A sum of squares for free fermions on an infinite chain of corner-sharing tetrahedra

The c are fermion operators, and n = c†c. The number of particles is free. H is the sum of h over all shifts of the site numbers by multiples of 3. Enclose the ground-state energy per cell, e₀, for
  (a) h = −n₁ + 2n₂ + 2n₃ − (c†₁c₂ + c†₁c₃ + 3c†₁c₄ + 3c†₂c₃ + c†₂c₄ + c†₃c₄ + h.c.)
  (b) h = n₁ − n₂ − n₃ − (3c†₁c₂ + 3c†₁c₃ + c†₁c₄ + c†₂c₃ + c†₂c₄ + c†₃c₄ + h.c.)

(a) The aim is to write the energy as a constant plus squares A†A, whose means cannot be negative. H is unchanged by complex conjugation and shifts. Average the ground state over the group that these generate, and write ≃ between operators that then have equal means. Then h ≃ −n₁ + 2n₂ + 2n₃ − 2c†₁c₂ − 2c†₁c₃ − 6c†₁c₄ − 6c†₂c₃ − 2c†₂c₄ − 2c†₃c₄. Take
  A₁ = c₂
    A₁†A₁ = n₂
  A₂ = c₂ − c₃
    A₂†A₂ = n₂ + n₃ − (c†₂c₃ + h.c.) ≃ n₂ + n₃ − 2c†₂c₃
  A₃ = c₁ − c₄
    A₃†A₃ = n₁ + n₄ − (c†₁c₄ + h.c.) ≃ 2n₁ − 2c†₁c₄
  A₄ = 5c†₁ + 3c†₂ + 3c†₃ + 5c†₄
    A₄†A₄ = 68 − 25n₁ − 9n₂ − 9n₃ − 25n₄ − (15c†₁c₂ + 15c†₁c₃ + 25c†₁c₄ + 9c†₂c₃ + 15c†₂c₄ + 15c†₃c₄ + h.c.) ≃ 68 − 50n₁ − 9n₂ − 9n₃ − 30c†₁c₂ − 30c†₁c₃ − 50c†₁c₄ − 18c†₂c₃ − 30c†₂c₄ − 30c†₃c₄
Let W = 6A₁†A₁ + 72A₂†A₂ + 35A₃†A₃ + 2A₄†A₄, and compare it with the energy term by term:
operator | coefficient in W | in 30h
c†₁c₂ | 2·(−30) = −60 | −60
c†₁c₃ | 2·(−30) = −60 | −60
c†₁c₄ | 35·(−2) + 2·(−50) = −170 | −180
c†₂c₃ | 72·(−2) + 2·(−18) = −180 | −180
c†₂c₄ | 2·(−30) = −60 | −60
c†₃c₄ | 2·(−30) = −60 | −60
n₁ | 35·2 + 2·(−50) = −30 | −30
n₂ | 6 + 72 + 2·(−9) = 60 | 60
n₃ | 72 + 2·(−9) = 54 | 60
1 | 2·68 = 136 | 0
So 30h ≃ W − 136 + 6n₃ − 10c†₁c₄. As ⟨W⟩ ≥ 0 and products of n's have means in [0, 1] and the other terms in [−½, ½], e₀ ≥ (−136 − 5)/30 = −47/10 = −4.7.

For an upper bound, take the product (unnormalized; a ket lists its sites' occupations, and its own creation operators stand in the order of those sites), repeated every six sites:
  3|1010⟩ + 3|1001⟩ + 3|0110⟩ + 3|0101⟩ + 2|0011⟩ on sites 2, 3, 4 and 7, with ⟨c†₂c₃⟩ = ⟨n₂⟩ = ⟨n₃⟩ = ⟨c†₄c₇⟩ = 9/20, ⟨c†₂c₄⟩ = ⟨c†₃c₄⟩ = 3/20, ⟨n₇⟩ = ⟨n₄⟩ = 11/20
  |10⟩ + |01⟩ on sites 5 and 6, with ⟨c†₅c₆⟩ = ⟨n₅⟩ = ⟨n₆⟩ = 1/2
The blocks are created one after another. Between two of them, hopping has mean 0, and densities are independent. For two cells, this gives −12·(9/20) − 4·(3/20) − 6·(1/2) = −9 from the hopping and −2·(11/20) + 4·(9/20) + 4·(1/2) = 27/10 from the site terms. So per cell ⟨h⟩ = −3.15.

Hence −4.7 ≤ e₀ ≤ −3.15, a gap of 34% of the energy that the trial state gains by hopping (4.5 per cell). A ring of 12 sites gives −3.781 (uncertified).

(b) Average as before. Then h ≃ n₁ − n₂ − n₃ − 6c†₁c₂ − 6c†₁c₃ − 2c†₁c₄ − 2c†₂c₃ − 2c†₂c₄ − 2c†₃c₄. Take
  A₁ = c₁ + c₂ + c₃ − 8c₄ + 4c₅ + 4c₆
    A₁†A₁ = n₁ + n₂ + n₃ + 64n₄ + 16n₅ + 16n₆ + (c†₁c₂ + c†₁c₃ − 8c†₁c₄ + 4c†₁c₅ + 4c†₁c₆ + c†₂c₃ − 8c†₂c₄ + 4c†₂c₅ + 4c†₂c₆ − 8c†₃c₄ + 4c†₃c₅ + 4c†₃c₆ − 32c†₄c₅ − 32c†₄c₆ + 16c†₅c₆ + h.c.) ≃ 65n₁ + 17n₂ + 17n₃ − 62c†₁c₂ − 62c†₁c₃ − 16c†₁c₄ + 8c†₁c₅ + 8c†₁c₆ + 34c†₂c₃ − 16c†₂c₄ + 8c†₂c₅ + 8c†₂c₆ − 16c†₃c₄ + 8c†₃c₅ + 8c†₃c₆
  A₂ = 10c†₁ + 10c†₂ + 10c†₃ + 4c†₄ + c†₅ + c†₆
    A₂†A₂ = 318 − 100n₁ − 100n₂ − 100n₃ − 16n₄ − n₅ − n₆ − (100c†₁c₂ + 100c†₁c₃ + 40c†₁c₄ + 10c†₁c₅ + 10c†₁c₆ + 100c†₂c₃ + 40c†₂c₄ + 10c†₂c₅ + 10c†₂c₆ + 40c†₃c₄ + 10c†₃c₅ + 10c†₃c₆ + 4c†₄c₅ + 4c†₄c₆ + c†₅c₆ + h.c.) ≃ 318 − 116n₁ − 101n₂ − 101n₃ − 208c†₁c₂ − 208c†₁c₃ − 80c†₁c₄ − 20c†₁c₅ − 20c†₁c₆ − 202c†₂c₃ − 80c†₂c₄ − 20c†₂c₅ − 20c†₂c₆ − 80c†₃c₄ − 20c†₃c₅ − 20c†₃c₆
Let W = 5A₁†A₁ + 2A₂†A₂:
operator | in W | in 120h
c†₁c₂ | 5·(−62) + 2·(−208) = −726 | −720
c†₁c₃ | 5·(−62) + 2·(−208) = −726 | −720
c†₁c₄ | 5·(−16) + 2·(−80) = −240 | −240
c†₂c₃ | 5·34 + 2·(−202) = −234 | −240
c†₂c₄ | 5·(−16) + 2·(−80) = −240 | −240
c†₃c₄ | 5·(−16) + 2·(−80) = −240 | −240
n₁ | 5·65 + 2·(−116) = 93 | 120
n₂ | 5·17 + 2·(−101) = −117 | −120
n₃ | 5·17 + 2·(−101) = −117 | −120
c†₁c₅ | 5·8 + 2·(−20) = 0 | 0
c†₁c₆ | 5·8 + 2·(−20) = 0 | 0
c†₂c₅ | 5·8 + 2·(−20) = 0 | 0
c†₂c₆ | 5·8 + 2·(−20) = 0 | 0
c†₃c₅ | 5·8 + 2·(−20) = 0 | 0
c†₃c₆ | 5·8 + 2·(−20) = 0 | 0
1 | 2·318 = 636 | 0
So 120h ≃ W − 636 + 27n₁ − 3n₂ − 3n₃ + 6c†₁c₂ + 6c†₁c₃ − 6c†₂c₃. Thus e₀ ≥ (−636 − 3 − 3 − 3 − 3 − 3)/120 = −5.425.

For an upper bound, take the state, repeated every three sites:
  |110⟩ − |101⟩ − 2|011⟩ on sites 1, 2 and 3, with ⟨c†₁c₂⟩ = ⟨c†₁c₃⟩ = ⟨n₁⟩ = 1/3, ⟨c†₂c₃⟩ = −1/6, ⟨n₂⟩ = ⟨n₃⟩ = 5/6
This gives −12·(1/3) − 2·(−1/6) = −11/3 from the hopping and 1/3 − 2·(5/6) = −4/3 from the site terms. So ⟨h⟩ = −5.

Hence −5.425 ≤ e₀ ≤ −5, a gap of 12% of the energy that the trial state gains by hopping (3.667). A ring of 12 sites gives −5.222.